Finite-size gap criteria for a 5-state chain with a matrix-product ground state

On an infinite chain with the states |0⟩, |1⟩, |2⟩, |3⟩, |4⟩, Ω has amplitudes ⋯A(s₁)A(s₂)⋯, where
A(0) = [[0,0,1], [1,0,0], [0,1,0]]
A(1) = [[1,0,0], [0,1,0], [0,0,−1]]
A(2) = [[0,1,0], [0,0,1], [0,0,0]]
A(3) = [[0,0,0], [0,0,1], [−1,0,0]]
A(4) = [[1,0,0], [0,0,0], [0,0,−1]]
In H = Σhᵢ, each h projects 2 adjacent sites on the kernel of their density matrix in Ω. Bound the bulk gap Δ.

All bounds are rounded outwards (lower ones down, upper ones up).

The entries of A(s₁)A(s₂) give the 2-site states that occur in Ω:
(1,1): −|03⟩ + |11⟩ + |14⟩ + |20⟩ + |41⟩ + |44⟩
(1,2): |00⟩ + |12⟩ + |21⟩ + |42⟩
(1,3): −|01⟩ − |04⟩ + |10⟩ + |22⟩ + |23⟩ + |40⟩
(2,1): |01⟩ + |04⟩ + |10⟩ − |23⟩ − |33⟩
(2,2): |02⟩ + |11⟩ + |20⟩ + |30⟩
(2,3): |00⟩ + |12⟩ + |13⟩ − |21⟩ − |24⟩ − |31⟩ − |34⟩
(3,1): |00⟩ + |13⟩ − |31⟩ − |34⟩ + |43⟩
(3,2): |01⟩ − |10⟩ − |32⟩ − |40⟩
(3,3): |02⟩ + |03⟩ + |11⟩ + |14⟩ − |30⟩ + |41⟩ + |44⟩
They span 9 of 25 dimensions. Products of length 2 span all 3×3 matrices and 3 sites have exactly 9 zero-energy states. So on any longer stretch those differ only by their end indices, and Ω is the infinite chain's only one. The range of h is the orthogonal complement, spanned by these orthogonal vectors (squared norms in brackets):
φ₁ = |13⟩ + |31⟩ (2); φ₂ = |00⟩ − |12⟩ − |43⟩ (3); φ₃ = |21⟩ − |24⟩ − |42⟩ (3); φ₄ = |13⟩ − |31⟩ + 2|34⟩ (6); φ₅ = 2|00⟩ + |12⟩ − |13⟩ − |21⟩ + |24⟩ + |31⟩ + |34⟩ − 2|42⟩ + |43⟩ (15); φ₆ = 3|00⟩ − 6|12⟩ − 4|13⟩ − 4|21⟩ − 11|24⟩ + 4|31⟩ + 4|34⟩ + 7|42⟩ + 9|43⟩ (360)
φ₇ = |04⟩ + |23⟩ (2); φ₈ = |01⟩ + |33⟩ + |40⟩ (3); φ₉ = |10⟩ + |33⟩ − |40⟩ (3); φ₁₀ = |01⟩ − |10⟩ + 3|22⟩ + 3|32⟩ − |40⟩ (21); φ₁₁ = 20|01⟩ − 21|04⟩ + 8|10⟩ − 24|22⟩ + 21|23⟩ + 18|32⟩ − 14|33⟩ − 6|40⟩ (2478)
φ₁₂ = |14⟩ − |41⟩ (2); φ₁₃ = |02⟩ − |03⟩ − |20⟩ (3); φ₁₄ = |14⟩ + |41⟩ − 2|44⟩ (6); φ₁₅ = |02⟩ − |03⟩ − |14⟩ + 2|20⟩ − 3|30⟩ − |41⟩ − |44⟩ (18); φ₁₆ = 8|02⟩ + |03⟩ − 18|11⟩ + 4|14⟩ + 7|20⟩ + 3|30⟩ + 4|41⟩ + 4|44⟩ (495)

H² is H plus anticommutators, and only those of overlapping terms can be negative. Projectors obey {h₁,h₂} ≥ −c(h₁ + h₂), where c² is the largest eigenvalue x < 1 of h₁h₂. Its distinct blocks with such an x above 0:
On the 41 states connected to |000⟩ h₁ and h₂ have ranks 26 and 26; x = 0.894
On the 42 states connected to |001⟩ h₁ and h₂ have ranks 27 and 27; x = 0.785
On the 42 states connected to |002⟩ h₁ and h₂ have ranks 27 and 27; x = 0.808
So c ≤ 0.946: H² ≥ (1 − 2c)H has coefficient −0.892 and fails.

Finite-size criteria. Let εₘ be the least nonzero level of m consecutive terms. Here ε₃ ≥ 0.0800, so for weights wⱼ the translates of (Σwⱼhⱼ)² sum to at least ε₃(Σwⱼ)²H/3, by Cauchy–Schwarz. That sum counts the products of terms n apart with weight qₙ = Σwⱼwⱼ₊ₙ. Compared with q₁H², it lacks only products of commuting terms, which are ≥ 0, and h² = h bounds its excess.
Knabe's flat weights: w = (1, 1, 1), q = (3, 2, 1), so 2H² + H ≥ (3²/3)·0.0800H, which is empty unless ε₃ > 1/3.
Gosset and Mozgunov's j(m + 1 − j): w = (3, 4, 3), q = (34, 24, 9), so 24H² + 10H ≥ (10²/3)·0.0800H, which is empty unless ε₃ > 3/10.

The transfer map E(X) = ΣA(s)XA(s)ᵀ is [[2,1,1], [1,1,2], [1,1,2]] on X₁₁,X₂₂,X₃₃ and [[1,1,1], [1,−1,−1], [0,1,−2]] on X₁₂,X₂₃,X₃₁ (likewise transposed). From x(x − 1)(x − 4)(x³ + 2x² − x − 6)² = 0 its top eigenvalue is λ = 4, with left eigenvector L = diag(4, 3, 5) and right R = diag(1, 1, 1). The next in modulus is 2.022e^(±0.83πi), so the correlation length is 1.47.

Upper bound. Superpose, with phases zˣ = e^(ikx), the states in which site x has B in place of A, where B(0) = 4e₃₃, B(1) = −e₁₂ + 4e₃₁, B(2) = 4e₃₂, B(3) = −e₁₃, B(4) = 4e₃₁ in matrix units eᵢⱼ. A term of H feels only the copies with B under it, and each φ contributes:
φ | N = ⟨φ|BA + zAB⟩ | tr(N†LNR)/‖φ‖²
φ₁ | −ze₁₃ + 4ze₂₁ + ze₃₂ | 57/2
φ₂ | (1+5z)e₁₃ + 4ze₃₂ | 184/3 + (40/3) cos k
φ₃ | 4ze₃₂ | 80/3
φ₄ | −ze₁₃ + 4ze₂₁ − ze₃₂ | 19/2
φ₅ | (2+8z)e₁₃ + 8ze₂₁ + 5ze₃₂ | 589/15 + (128/15) cos k
φ₆ | (18+7z)e₁₃ − 28ze₂₁ | 961/90 + (14/5) cos k
φ₇ | 4ze₁₁ | 32
φ₈ | (1+4z)e₁₁ − ze₂₂ − 3ze₃₃ | 116/3 + (32/3) cos k
φ₉ | ze₃₃ | 5/3
φ₁₀ | (1+4z)e₁₁ + 23ze₂₂ + 8ze₃₃ | 1975/21 + (32/21) cos k
φ₁₁ | (−22−4z)e₁₁ − 44ze₂₂ − 22ze₃₃ | 5114/1239 + (352/1239) cos k
φ₁₂ | ze₁₂ | 2
φ₁₃ | 4ze₁₂ − 3ze₂₃ | 91/3
φ₁₄ | −ze₁₂ | 2/3
φ₁₅ | (3+5z)e₁₂ − 3ze₂₃ + 12ze₃₁ | 883/18 + (20/3) cos k
φ₁₆ | (15+46z)e₁₂ + 39ze₂₃ + 24ze₃₁ | 16807/495 + (368/33) cos k
The sum 462.46 + 54.959 cos k, over λ²tr(LR) = 192, is the energy per site: 2.122 at k = π. Copies 0,1,2,3 sites apart overlap by 41/6, −79/24, 9/8, −13/96, and the Fourier sum of all overlaps is the squared norm per site, 253/17. So Δ ≤ 0.143. The single mode Σₓe^(ikx)(Oₓ − ⟨O⟩)Ω with O = |1⟩⟨3| and k = π gives 0.681. Optimizing B on 1, 2, 3 sites (36, 180, 900 parameters, 10 s) gives Δ ≤ 0.113, 0.0902, 0.0870 at k = 41π/48.

The lower bounds from each length follow, but no length makes a finite-size criterion positive. A semidefinite program also looks for a γ for which H² − γH splits into positive m-term pieces and positive distant products, so Δ ≥ γ.
m | largest matrix | εₘ ≥ | unknowns in the program | γ | seconds
2 | 42 | 0.0547 | 51 | fails (≈ −0.63) | 0.07
3 | 209 | 0.0800 | 2301 | fails (≈ −0.013) | 7

So Δ ≤ 0.0870, and none of these lower bounds is positive.